Completing the square for a linear-plus-quadratic potential in three dimensions

(a) A particle in three dimensions has H = −∇² + V with V = r²/2 + 9r (ħ²/2m = 1). E₀ is its lowest energy. Bound E₀ from below by factorizing H, and from above by a trial state.
(b) As in (a), with V = 4r² + 9r.
(c) As in (a), with V = 9r² + 9r.

Bounds are rounded outwards (lower ones down, upper ones up). Gaps, and the percentages by which bounds miss, come from the rounded numbers as printed.

(a) The ground state has no node, so work among radial states. Here ∇²ψ = ψ″ + 2ψ′/r, with weight r².

For real W(r), integrating ‖ψ′ + Wψ‖² by parts gives H = A†A + U, with A = d/dr + W and U = V + div W − W², where div W = W′ + 2W/r (it is enough to treat ψ that vanish near r = 0). As A†A ≥ 0, E₀ ≥ inf U, and a number lies under U if the difference can be written with no negative term.

With W = a, U = r²/2 + 9r − a² + 2a/r, and inf U is largest near a = 1.69. For W = 2,
  div W = 4/r and W² = 4
  U = r²/2 + 9r − 4 + 4/r
  r(U − 8) = r³/2 + 9r² − 12r + 4 = 9(r − 2/3)² + r³/2 ≥ 0
so E₀ ≥ 8.

With W = br + a, U = (1/2 − b²)r² + (9 − 2ab)r + 3b − a² + 2a/r, and inf U is largest near a = 1.27 and b = 0.708. For W = 2r/3 + 4/3,
  div W = 2 + 8/(3r) and W² = 4r²/9 + 16r/9 + 16/9
  U = r²/18 + 65r/9 + 2/9 + 8/(3r)
  r(U − 9) = r³/18 + 65r²/9 − 79r/9 + 8/3 = (r − 2/3)²(r/18 + 451/216) + (125/24)(r − 26/45)² ≥ 0
so E₀ ≥ 9.

Upper bound. The mean energy of any trial state is at least E₀. The state ψ = e^(−a²r²/2) has ⟨rⁿ⁺²⟩/⟨rⁿ⟩ = (n + 3)/(2a²) and ⟨r⟩ = 2/(√π·a), and kinetic energy 3a²/2. So ⟨H⟩ = 3a²/2 + 3/(4a²) + 18/(√π·a), which has a minimum near a = 1.55, and a = 3/2 gives E₀ ≤ 27/8 + 1/3 + 12/√π = 89/24 + 12/√π < 10.48.

So 9.00 ≤ E₀ ≤ 10.48, a gap of 14% of the zero-point energy. Numerically (uncertified) E₀ ≈ 10.443. On the same scale the lower bounds 8.00 and 9.00 miss it by 23% and 14%, and the upper by 0.35%. In the numerical state, and for the last W, ⟨A†A⟩ makes up 12% of E₀ − 9 and ⟨U − 9⟩ the other 88%.

(b) With W = a, U = 4r² + 9r − a² + 2a/r, and inf U is largest near a = 1.88. For W = 2,
  div W = 4/r and W² = 4
  U = 4r² + 9r − 4 + 4/r
  r(U − 47/5) = 4r³ + 9r² − 67r/5 + 4 = 4r(r − 1/2)² + 13(r − 36/65)² + 4/325 ≥ 0
so E₀ ≥ 47/5 = 9.4.

With W = br + a, U = (4 − b²)r² + (9 − 2ab)r + 3b − a² + 2a/r, and inf U is largest near a = 0.814 and b = 2.00. For W = 2r + 1,
  div W = 6 + 2/r and W² = 4r² + 4r + 1
  U = 5r + 5 + 2/r
  r(U − 45/4) = 5r² − 25r/4 + 2 = 5(r − 5/8)² + 3/64 ≥ 0
so E₀ ≥ 45/4 = 11.25.

Upper bound. The state ψ = e^(−a²r²/2) has ⟨rⁿ⁺²⟩/⟨rⁿ⟩ = (n + 3)/(2a²) and ⟨r⟩ = 2/(√π·a), and kinetic energy 3a²/2. So ⟨H⟩ = 3a²/2 + 6/a² + 18/(√π·a), which has a minimum near a = 1.78, and a = 7/4 gives E₀ ≤ 147/32 + 96/49 + 72/(7√π) < 12.357.

So 11.250 ≤ E₀ ≤ 12.357, a gap of 9.0% of the zero-point energy. Numerically (uncertified) E₀ ≈ 12.3378. On the same scale the lower bounds 9.400 and 11.250 miss it by 24% and 8.8%, and the upper by 0.16%. In the numerical state, and for the last W, ⟨A†A⟩ makes up 9% of E₀ − 45/4 and ⟨U − 45/4⟩ the other 91%.

(c) With W = a, U = 9r² + 9r − a² + 2a/r, and inf U is largest near a = 2.07. For W = 2,
  div W = 4/r and W² = 4
  U = 9r² + 9r − 4 + 4/r
  r(U − 85/8) = 9r³ + 9r² − 117r/8 + 4 = 9r(r − 1/2)² + 18(r − 15/32)² + 23/512 ≥ 0
so E₀ ≥ 85/8 = 10.625.

With W = br + a, U = (9 − b²)r² + (9 − 2ab)r + 3b − a² + 2a/r, and inf U is largest near a = 0.618 and b = 3.00. For W = 3r + 1/2,
  div W = 9 + 1/r and W² = 9r² + 3r + 1/4
  U = 6r + 35/4 + 1/r
  r(U − 109/8) = 6r² − 39r/8 + 1 = 6(r − 13/32)² + 5/512 ≥ 0
so E₀ ≥ 109/8 = 13.625.

Upper bound. The state ψ = e^(−a²r²/2) has ⟨rⁿ⁺²⟩/⟨rⁿ⟩ = (n + 3)/(2a²) and ⟨r⟩ = 2/(√π·a), and kinetic energy 3a²/2. So ⟨H⟩ = 3a²/2 + 27/(2a²) + 18/(√π·a), which has a minimum near a = 1.99, and a = 2 gives E₀ ≤ 6 + 27/8 + 9/√π = 75/8 + 9/√π < 14.453.

So 13.625 ≤ E₀ ≤ 14.453, a gap of 5.7% of the zero-point energy. Numerically (uncertified) E₀ ≈ 14.4437. On the same scale the lower bounds 10.625 and 13.625 miss it by 26% and 5.7%, and the upper by 0.064%. In the numerical state, and for the last W, ⟨A†A⟩ makes up 4% of E₀ − 109/8 and ⟨U − 109/8⟩ the other 96%.